Quenched free energy of a disordered helix–coil chain

In this Zimm–Bragg model each unit of an infinite polymer is coil or helix. A step adds a unit, with weight u if coil or v if helix, times x unless it is the first unit of a helix. Steps are independently of type A with (u, v) = (2, 1), B with (u, v) = (1, 2) or C with (u, v) = (1, 1), equally likely, and x = 2 throughout. Bound γ = lim ⟨ln Z⟩/N = −βf per step.

Bounds are rounded outwards (lower ones down, upper ones up), and the gaps between them come from the printed numbers.

The state is the last unit, coil or helix. From the old state (row) to the new (column), the transfer matrices are A = [4 1; 4 2], B = [2 2; 2 4] and C = [2 1; 2 2].

By Jensen, averaging Z itself bounds γ from above: (1/3)A + (1/3)B + (1/3)C = [8 4; 8 8]/3 has the characteristic polynomial 9λ² − 48λ + 32 and top eigenvalue (8 + 4√2)/3 ≈ 4.5523, so γ ≤ 1.5157. Multiplying each type's matrix by some c > 0 only adds ⟨ln c⟩ to γ, but can improve this annealed bound (Morita). Annealing shifts the types' frequencies to 0.375, 0.375 and 0.250, and c = (2, 2, 3) counters that. It gives [6 3; 6 6], with eigenvalue 6 + 3√2 ≈ 10.2426, and subtracting (1/3) ln 2 + (1/3) ln 2 + (1/3) ln 3 leaves γ ≤ 1.4983. Such weights on runs of 2 and 3 steps give 1.4981768 and 1.4981748. From below, ln Z is convex in the entries' logarithms, so each entry may be replaced by its geometric mean: [2.5198 1.2599; 2.5198 2.5198] has eigenvalue 4.3016, and γ ≥ 1.4589.

End the product of matrices with the column e = (2, 3), which doesn't change γ. A step M after the k steps W multiplies Z by a weighted mean of the ratios of WMe's components to We's, whatever came earlier. So the mean logarithms of the least and greatest ratio bound γ.
k = 0: Ae = (11, 14): 14/3 to 11/2; Be = (10, 16): 5 to 16/3; Ce = (7, 10): 10/3 to 7/2. So (1/3) ln(14/3) + (1/3) ln 5 + (1/3) ln(10/3) ≤ γ ≤ (1/3) ln(11/2) + (1/3) ln(16/3) + (1/3) ln(7/2), or 1.451 ≤ γ ≤ 1.544.
k = 1: AAe = (58, 72): 36/7 to 58/11; ABe = (56, 72): 56/11 to 36/7; ACe = (38, 48): 24/7 to 38/11; BAe = (50, 78): 39/8 to 5; BBe = (52, 84): 26/5 to 21/4; BCe = (34, 54): 27/8 to 17/5; CAe = (36, 50): 5 to 36/7; CBe = (36, 52): 36/7 to 26/5; CCe = (24, 34): 17/5 to 24/7. So 1.490 ≤ γ ≤ 1.506.
k = 2: AAAe = (304, 376): 47/9 to 152/29; AABe = (296, 368): 148/29 to 46/9; AACe = (200, 248): 31/9 to 100/29; ABAe = (278, 356): 89/18 to 139/28; ABBe = (292, 376): 73/14 to 47/9; ABCe = (190, 244): 61/18 to 95/28; ACAe = (194, 244): 61/12 to 97/19; ACBe = (196, 248): 98/19 to 31/6; ACCe = (130, 164): 41/12 to 65/19; BAAe = (260, 404): 202/39 to 26/5; BABe = (256, 400): 128/25 to 200/39; BACe = (172, 268): 134/39 to 86/25; BBAe = (256, 412): 103/21 to 64/13; BBBe = (272, 440): 68/13 to 110/21; BBCe = (176, 284): 71/21 to 44/13; BCAe = (172, 272): 136/27 to 86/17; BCBe = (176, 280): 88/17 to 140/27; BCCe = (116, 184): 92/27 to 58/17; CAAe = (188, 260): 26/5 to 47/9; CABe = (184, 256): 46/9 to 128/25; CACe = (124, 172): 86/25 to 31/9; CBAe = (178, 256): 64/13 to 89/18; CBBe = (188, 272): 47/9 to 68/13; CBCe = (122, 176): 44/13 to 61/18; CCAe = (122, 172): 86/17 to 61/12; CCBe = (124, 176): 31/6 to 88/17; CCCe = (82, 116): 58/17 to 41/12. So 1.4970 ≤ γ ≤ 1.4994.

Gaps are relative to the plain annealed bound's excess over the last row's midpoint, 0.0175.
k | sequences | γ ≥ | γ ≤ | gap | time
2 | 27 | 1.4970 | 1.4994 | 14% | <0.01 s
3 | 81 | 1.49798 | 1.49837 | 2.2% | <0.01 s
4 | 243 | 1.498145 | 1.498205 | 0.34% | <0.01 s
5 | 729 | 1.4981700 | 1.4981794 | 0.054% | <0.01 s
6 | 2,187 | 1.4981739 | 1.4981755 | 0.0091% | 0.02 s
7 | 6,561 | 1.49817458 | 1.49817483 | 0.0014% | 0.04 s

The periodic chain ABC = [44 34; 56 44] grows at 1.4911 per step, below γ. Long pure stretches, with eigenvalues 3 + √5, 3 + √5 and 2 + √2, give 1.5130, above γ.